Casimir bounds for Ni₆Cu₄ as a strip of 8 edge-sharing triangles

Sites 1, 3, 4, 7, 8, 10 are Ni²⁺ (s = 1); sites 2, 5, 6, 9 are Cu²⁺ (s = 1/2). H = Σ J Sᵢ·Sⱼ over 17 bonds (model values, cm⁻¹):
J = 40 on 2–4, 3–5, 4–6, 5–6, 5–7, 6–8, 7–9
J = 20 on 1–2, 2–3, 4–5, 6–7, 8–9, 9–10
J = 8 on 1–3, 3–4, 7–8, 8–10
Bound E₀, the lowest of its 11,664 energies, by splitting H into solvable pieces.

Bounds are rounded outwards (lower ones down, upper ones up). Gaps, the slack and its shares come from the printed numbers.

If H is a sum of pieces, E₀ is at least the sum of their lowest eigenvalues. S(A) sums the spins on the sites A, so S(A)² = Σ s(s+1) + 2Σ Sᵢ·Sⱼ. Two such spins of sizes a and b, coupled to c (written a ⊗ b → c), have S(A)·S(B) = [c(c+1) − a(a+1) − b(b+1)]/2. Images are under (1 10)(2 9)(3 8)(4 7)(5 6).

Minimizing each bond, E₀ ≥ −6×20×(1/2)×(1 + 1) − 4×8×1×(1 + 1) − 6×40×(1/2)×(1 + 1) − 40×(1/2)×(1/2 + 1) = −454. That would need S₃·S(1,2,4,5) = −2×2 − 2×1 = −6, below its minimum −4.

A star is a site with some of its neighbours. A linear program shares the couplings among stars:
  8 S₄·S(2,3,5,6) ≥ −8×1×(5/2 + 1) = −28; likewise S₇·S(5,6,8,9)
  20 S₂·S(1,3,4) ≥ −20×(1/2)×(3 + 1) = −40; likewise S₉·S(7,8,10)
  12 S₅·S(3,4,7) ≥ −12×(1/2)×(3 + 1) = −24; likewise S₆·S(4,7,8)
  20 S₅·S(3,6,7) ≥ −20×(1/2)×(5/2 + 1) = −35; likewise S₆·S(4,5,8)
  8 S₃·S(1,5) ≥ −8×1×(3/2 + 1) = −20; likewise S₈·S(6,10)
  12 S₂·S₄ ≥ −12×(1/2)×(1 + 1) = −12; likewise S₇·S₉
Pairs in several pieces get their full J: 20 + 12 + 8 = 40 on 2–4, 3–5, 4–6; 12 + 8 = 20 on 4–5; 2×20 = 40 on 5–6 (and pairs equivalent by symmetry). So E₀ ≥ −2×28 − 2×40 − 2×24 − 2×35 − 2×20 − 2×12 = −318. No weights do better: ⟨Sᵢ·Sⱼ⟩ = −0.5 on 1–2, 2–3, 3–5, 4–5, 6–7, 6–8, 8–9, 9–10; −2 on 1–3, 8–10; −1 on 2–4, 3–4, 4–6, 5–7, 7–8, 7–9; −0.25 on 5–6 obeys all such inequalities at this energy. But it makes S(1,2,3)² = 4.75 + 2×(−2×0.5 − 2) = −1.25, below its minimum 0.75.

Adding triangles:
  4 S₂·S(1,3,4) ≥ −4×(1/2)×(3 + 1) = −8; likewise S₉·S(7,8,10)
  20 S₅·S(3,4,7) ≥ −20×(1/2)×(3 + 1) = −40; likewise S₆·S(4,7,8)
  20 S₅·S(3,6,7) ≥ −20×(1/2)×(5/2 + 1) = −35; likewise S₆·S(4,5,8)
  4 S(1,2,3)² ≥ 4×(1/2)×(3/2) = 3; likewise S(8,9,10)²
  8 S₂·S(1,4) ≥ −8×(1/2)×(2 + 1) = −12; likewise S₉·S(7,10)
  4 S(2,3,4)² ≥ 4×(1/2)×(3/2) = 3; likewise S(7,8,9)²
  20 S₂·S₄ ≥ −20×(1/2)×(1 + 1) = −20; likewise S₇·S₉
Pairs in several pieces get their full J: 2×8 + 4 = 20 on 1–2, 2–3; 20 + 2×8 + 4 = 40 on 2–4; 2×20 = 40 on 3–5, 4–6, 5–6 (and pairs equivalent by symmetry). Subtract the squares' s(s+1) terms, 16×0.75 + 32×2 = 76. So E₀ ≥ −2×8 − 2×40 − 2×35 + 2×3 − 2×12 + 2×3 − 2×20 − 76 = −294. Bicliques such as S(1,4)·S(2,3) gain nothing.

Any state's mean energy bounds E₀ from above. A collinear state with 2, 3, 6, 7, 10 down frustrates 2–3, 4–5, 6–7, 8–9 and gives −6×20 − 3×10 − 4×8 + 4×10 = −142. In a coupled state Sᵢ acts as gᵢS(A) (projection theorem), with g = 1 at first. Joining A to B adds the energy K times the product S(A)·S(B), where K = Σ J gᵢgⱼ over the bonds between them:
  Align S(1,5) to 3/2: g = 1/3 for s = 1/2 and 2/3 for s = 1.
  Align S(6,10) to 3/2: g = 1/3 for s = 1/2 and 2/3 for s = 1.
  S₇ with S₉, 1 ⊗ 1/2 → 1/2: product (0.75 − 2 − 0.75)/2 = −1, K = 40, energy −40; g scales by (2 − 1)/0.75 = 4/3 and −1/3.
  S₃ with S(7,9), 1 ⊗ 1/2 → 3/2: product (3.75 − 2 − 0.75)/2 = 0.5, K = 0, energy 0; g scales by (2 + 0.5)/3.75 = 2/3 and 1/3.
  S(6,10) with S₈, 3/2 ⊗ 1 → 1/2: product (0.75 − 3.75 − 2)/2 = −2.5, K = 40×(1/3) + 8×(2/3) = 56/3, energy −140/3; g scales by (3.75 − 2.5)/0.75 = 5/3 and −2/3.
  S₄ with S(6,8,10), 1 ⊗ 1/2 → 1/2: product (0.75 − 2 − 0.75)/2 = −1, K = 40×(5/9) = 200/9, energy −200/9; g scales by (2 − 1)/0.75 = 4/3 and −1/3.
  S(1,5) with S(3,7,9), 3/2 ⊗ 3/2 → 0: product (0 − 3.75 − 3.75)/2 = −3.75, K = 8×(2/3)×(2/3) + 40×(1/3)×(2/3) + 40×(1/3)×(4/9) = 496/27, energy −620/9.
  S₂ with S(4,6,8,10), 1/2 ⊗ 1/2 → 0: product (0 − 0.75 − 0.75)/2 = −0.75, K = 40×(4/3) = 160/3, energy −40.
So E₀ ≤ −2×40 − 140/3 − 200/9 − 620/9 = −1960/9, with S = 0.

method | certified E₀ | relative gap to −228.19
17 bonds | ≥ −454.00 | 99.0%
+ 76 stars | ≥ −318.00 | 39%
+ 8 triangles | ≥ −294.00 | 29%
+ 7 bicliques | ≥ −294.00 | 29%
+ mixtures of S(A)², S(B)², S(A)·S(B) (1 s) | ≥ −243.10 | 6.5%
SDP, ⟨O†O⟩ ≥ 0 for O linear in the spins (25 moments, <0.1 s) | ≥ −361.59 | 58%
SDP, O quadratic (472 moments, 0.3 s) | ≥ −230.53 | 1.0%
collinear | ≤ −142.00 | 38%
coupled | ≤ −217.77 | 4.6%
diagonalization (blocks ≤ 530, 0.3 s) | −228.20 to −228.19 | 0

Uncertified ⟨Sᵢ·Sⱼ⟩, averaged over images, in the ground state (coupled state in brackets): −0.327 (0.000) on 1–2, −1.607 (−1.667) on 1–3, 0.237 (0.000) on 2–3, −0.953 (−1.000) on 2–4, −0.660 (0.000) on 3–4, −0.702 (−0.833) on 3–5, 0.155 (0.000) on 4–5, −0.718 (−0.556) on 4–6, −0.117 (0.000) on 5–6. The last split's slack, −228.19 + 294 = 65.81, divides among its pieces by how far their means in that state (from unrounded correlations) exceed their minima:
piece | mean | minimum | share with images
20 S₅·S(3,4,7) | −25.3 | −40 | 45%
4 S(2,3,4)² | 8.0 | 3 | 15%
20 S₅·S(3,6,7) | −30.7 | −35 | 13%
4 S₂·S(1,3,4) | −4.2 | −8 | 12%
4 S(1,2,3)² | 5.4 | 3 | 7%
8 S₂·S(1,4) | −10.2 | −12 | 5%
20 S₂·S₄ | −19.05 | −20 | 3%

Diagonalization finds S = 0 for the ground state. It puts other total spins, led by 1, above −226.65, so at least 1.54 cm⁻¹ higher.